Slowest relaxation of a stirred mixture of 3 species

N particles react by
2A ⇌ 2B, k = 1 forward, 9 back
A + B ⇌ 2B, k = 2 forward, 6 back
A + C ⇌ 2B, k = 1 forward, 6 back
A + C ⇌ B + C, k = 1 forward, 3 back
2B ⇌ 2C, k = 8 forward, 2 back
at rates k·nn′/N, or k·n(n − 1)/N for like reactants. Bound the master equation's least nonzero decay rate Δ, over all compositions, as N → ∞.

All bounds are rounded outwards (lower ones down, upper ones up). The percentage width comes from the printed bounds.

Write dp/dt = −Hp/N. Detailed balance holds at A:B:C = 3:1:2, so H is similar to a sum of positive terms hᵢⱼ, one for each pair of particles. Two particles: H = [[2,0,0,−18,0,0], [0,2,0,−12,0,0], [0,0,2,−12,−3,0], [−2,−2,−1,58,0,−4], [0,0,−1,0,3,0], [0,0,0,−16,0,4]] on AA,AB,AC,BB,BC,CC. So a pair term has norm at most 60.37.

Upper bounds. The fractions obey a′ = −2a² − 2ab − 2ac + 30b² + 3bc, b′ = 2a² + 2ab + 3ac − 52b² − 3bc + 4c², c′ = −ac + 22b² − 4c². Near an equilibrium, linear observables are eigenfunctions up to an error of order 1/√N, so each nonzero eigenvalue x of the linearized dynamics is at least Δ. Its matrix is minus the Jacobian. For example, by composition A:B:C,
3:1:2 has [[18,−60,3], [−20,104,−22], [2,−44,19]]/6, x(2x² − 47x + 112) = 0, so Δ ≤ (47 − √1313)/4 ≤ 2.69117.

Lower bounds. H² sums products of pair terms that coincide (≥ 0), share one particle (T) or are disjoint (R ≥ 0). If T + tR ≥ κH for n particles and some fixed t, averaging over the n-subsets of N particles gives T + tR(n − 3)/(N − 3) ≥ κH(N − 2)/(n − 2). For large N the left side is at most H², so Δ ≥ κ/(n − 2). For n = 3, κ is the least generalized eigenvalue away from the zero mode. On the class of connected states on which H acts:
AAA,AAB,AAC,ABB,ABC,ACC,BBB,BBC,BCC,CCC: H = [[6,0,0,−18,0,0,0,0,0,0], [0,6,0,−12,0,0,−54,0,0,0], [0,0,6,−12,−3,0,0,−18,0,0], [−6,−4,−2,62,0,−4,−36,0,0,0], [0,0,−2,0,7,0,−36,−18,0,0], [0,0,0,−16,0,8,0,−12,−6,0], [0,−2,0,−4,−1,0,174,0,−4,0], [0,0,−2,0,−3,−2,0,64,0,−12], [0,0,0,0,0,−2,−48,0,10,0], [0,0,0,0,0,0,0,−16,0,12]], T = [[24,0,0,−144,0,0,648,0,0,0], [0,96,0,48,36,0,−6048,0,144,0], [0,0,24,−96,−6,0,540,−126,0,0], [−48,16,−16,676,27,−32,−6120,84,120,0], [0,48,−4,108,86,12,−4356,−492,96,72], [0,0,0,−128,12,46,864,−144,−78,0], [24,−224,10,−680,−121,24,20256,12,−488,0], [0,0,−14,56,−82,−24,72,878,6,−168], [0,64,0,160,32,−26,−5856,12,200,0], [0,0,0,0,16,0,0,−224,0,96]], κ = 0.4956
So Δ ≥ 0.495.

Lower bounds on Δ as n grows. Knabe's version uses only the n-particle gap ε and the pair term's norm, and the other columns are κ/(n − 2):
n | largest matrix | gap ε of H ≥ | Knabe (ε − 60.37)/(n − 2) | t = 0 | t = 1 | t = 100 | seconds
3 | 10 | 3.095 | none | 0.495 | 0.495 | 0.495 | 0.02
4 | 15 | 6.238 | none | 1.05 | 1.73 | 2.679 | 0.02
5 | 21 | 9.839 | none | 1.32 | 2.31 | 2.6857 | 0.03
7 | 36 | 15.54 | none | 1.61 | 2.49 | 2.6885 | 0.03
10 | 66 | 23.69 | none | 1.83 | 2.57 | 2.6896 | 0.04
15 | 136 | 37.18 | none | 2.00 | 2.620 | 2.69031 | 0.1
25 | 351 | 64.12 | 15/92 | 2.06 | 2.651 | 2.69067 | 0.7

So 2.69067 ≤ Δ ≤ 2.69117, a width of 0.019% of the upper bound. A worst state (uncertified) at n = 25, t = 100 has mean composition 50:16:34%, against 50:17:33% for the best equilibrium above.